Casimir bounds for Cr₉Mn as a ring of 10

Sites 1…9 are Cr³⁺ (s = 3/2); site 10 is Mn²⁺ (s = 5/2). H = Σ J Sᵢ·Sⱼ over 10 bonds (model values, cm⁻¹):
J = 12 on 1–2, 2–3, 3–4, 4–5, 5–6, 6–7, 7–8, 8–9
J = 10 on 1–10, 9–10
Bound E₀, the lowest of its 1,572,864 energies, by splitting H into solvable pieces.

Bounds, including those in the coupled state's steps, are rounded outwards (lower ones down, upper ones up). Gaps, the slack and its shares come from the printed numbers.

If H is a sum of pieces, E₀ is at least the sum of their lowest eigenvalues. S(A) sums the spins on the sites A, so S(A)² = Σ s(s+1) + 2Σ Sᵢ·Sⱼ. Two such spins of sizes a and b, coupled to c (written a ⊗ b → c), have S(A)·S(B) = [c(c+1) − a(a+1) − b(b+1)]/2. Images are under (1 9)(2 8)(3 7)(4 6).

Minimizing each bond, E₀ ≥ −8×12×(3/2)×(3/2 + 1) − 2×10×(3/2)×(5/2 + 1) = −465. That would need S₁·S(2,10) = −3.75 − 5.25 = −9, below its minimum −7.5.

A star is a site with some of its neighbours. A linear program shares the couplings among stars:
  10 S₁·S(2,10) ≥ −10×(3/2)×(4 + 1) = −75; likewise S₉·S(8,10)
  2 S₂·S(1,3) ≥ −2×(3/2)×(3 + 1) = −12; likewise S₈·S(7,9)
  10 S₃·S(2,4) ≥ −10×(3/2)×(3 + 1) = −60; likewise S₇·S(6,8)
  2 S₄·S(3,5) ≥ −2×(3/2)×(3 + 1) = −12; likewise S₆·S(5,7)
  10 S₅·S(4,6) ≥ −10×(3/2)×(3 + 1) = −60
Pairs in several pieces get their full J: 10 + 2 = 12 on 1–2, 2–3, 3–4, 4–5 (and pairs equivalent by symmetry). So E₀ ≥ −2×75 − 2×12 − 2×60 − 2×12 − 60 = −378.

Any state's mean energy bounds E₀ from above. A collinear state with 2, 4, 6, 8, 10 down satisfies every bond and gives −2×37.5 − 8×27 = −291. In a coupled state Sᵢ acts as gᵢS(A) (projection theorem), with g = 1 at first. Joining A to B adds the energy K times the product S(A)·S(B), where K = Σ J gᵢgⱼ over the bonds between them:
  Align S(2,10) to 4: g = 3/8 for s = 3/2 and 5/8 for s = 5/2.
  Align S(3,5) to 3: g = 1/2.
  S₁ with S(2,10), 3/2 ⊗ 4 → 5/2: product (8.75 − 3.75 − 20)/2 = −7.5, K = 12×(3/8) + 10×(5/8) = 10.75, energy −80.625; g scales by (3.75 − 7.5)/8.75 = −3/7 and 10/7.
  S(1,2,10) with S₈, 5/2 ⊗ 3/2 → 4: product (20 − 8.75 − 3.75)/2 = 3.75, K = 0, energy 0; g scales by (8.75 + 3.75)/20 = 5/8 and 3/8.
  S(1,2,8,10) with S₉, 4 ⊗ 3/2 → 5/2: product (8.75 − 20 − 3.75)/2 = −7.5, K = 12×(3/8) + 10×(125/224) = 1129/112, energy < −75.602; g scales by (20 − 7.5)/8.75 = 10/7 and −3/7.
  S(1,2,8,9,10) with S₆, 5/2 ⊗ 3/2 → 4: product (20 − 8.75 − 3.75)/2 = 3.75, K = 0, energy 0; g scales by (8.75 + 3.75)/20 = 5/8 and 3/8.
  S(1,2,6,8,9,10) with S₇, 4 ⊗ 3/2 → 5/2: product (8.75 − 20 − 3.75)/2 = −7.5, K = 12×(3/8) + 12×(75/224) = 477/56, energy −7155/112; g scales by (20 − 7.5)/8.75 = 10/7 and −3/7.
  S(1,2,6…10) with S₄, 5/2 ⊗ 3/2 → 4: product (20 − 8.75 − 3.75)/2 = 3.75, K = 0, energy 0; g scales by (8.75 + 3.75)/20 = 5/8 and 3/8.
  S(1,2,4,6…10) with S(3,5), 4 ⊗ 3 → 1: product (2 − 20 − 12)/2 = −15, K = 12×(46875/175616)×(1/2) + 2×12×(3/8)×(1/2) + 12×(75/224)×(1/2) > 8.11043, energy < −121.656.
So E₀ ≤ −80.625 − 75.602 − 7155/112 − 121.656 < −341.76, with S = 1.

method | certified E₀ | relative gap to −361.09
10 bonds | ≥ −465.00 | 29%
+ 10 stars | ≥ −378.00 | 4.7%
+ mixtures of S(A)², S(B)², S(A)·S(B) (2 s) | ≥ −378.00 | 4.7%
SDP, ⟨O†O⟩ ≥ 0 for O linear in the spins (25 moments, <0.1 s) | ≥ −474.57 | 31%
SDP, O quadratic (560 moments, 1 s) | ≥ −363.48 | 0.66%
collinear | ≤ −291.00 | 19%
coupled | ≤ −341.76 | 5.4%
matrix-product state (80 multiplets kept, S = 1, 2 s) | ≤ −361.09 | 0

Uncertified ⟨Sᵢ·Sⱼ⟩, averaged over images, in the matrix-product state (coupled state in brackets): −2.69 (−2.81) on 1–2, −4.57 (−4.44) on 1–10, −2.88 (−2.26) on 2–3, −2.82 (−2.81) on 3–4, −2.84 (−2.66) on 4–5. The last split's slack, −361.09 + 378 = 16.91, divides among its pieces by how far their means in that state (from unrounded correlations) exceed their minima:
piece | mean | minimum | share with images
10 S₃·S(2,4) | −57.0 | −60 | 35%
10 S₁·S(2,10) | −72.6 | −75 | 28%
10 S₅·S(4,6) | −56.9 | −60 | 18%
2 S₂·S(1,3) | −11.15 | −12 | 10%
2 S₄·S(3,5) | −11.33 | −12 | 8%
Rounding makes the shares total 99%.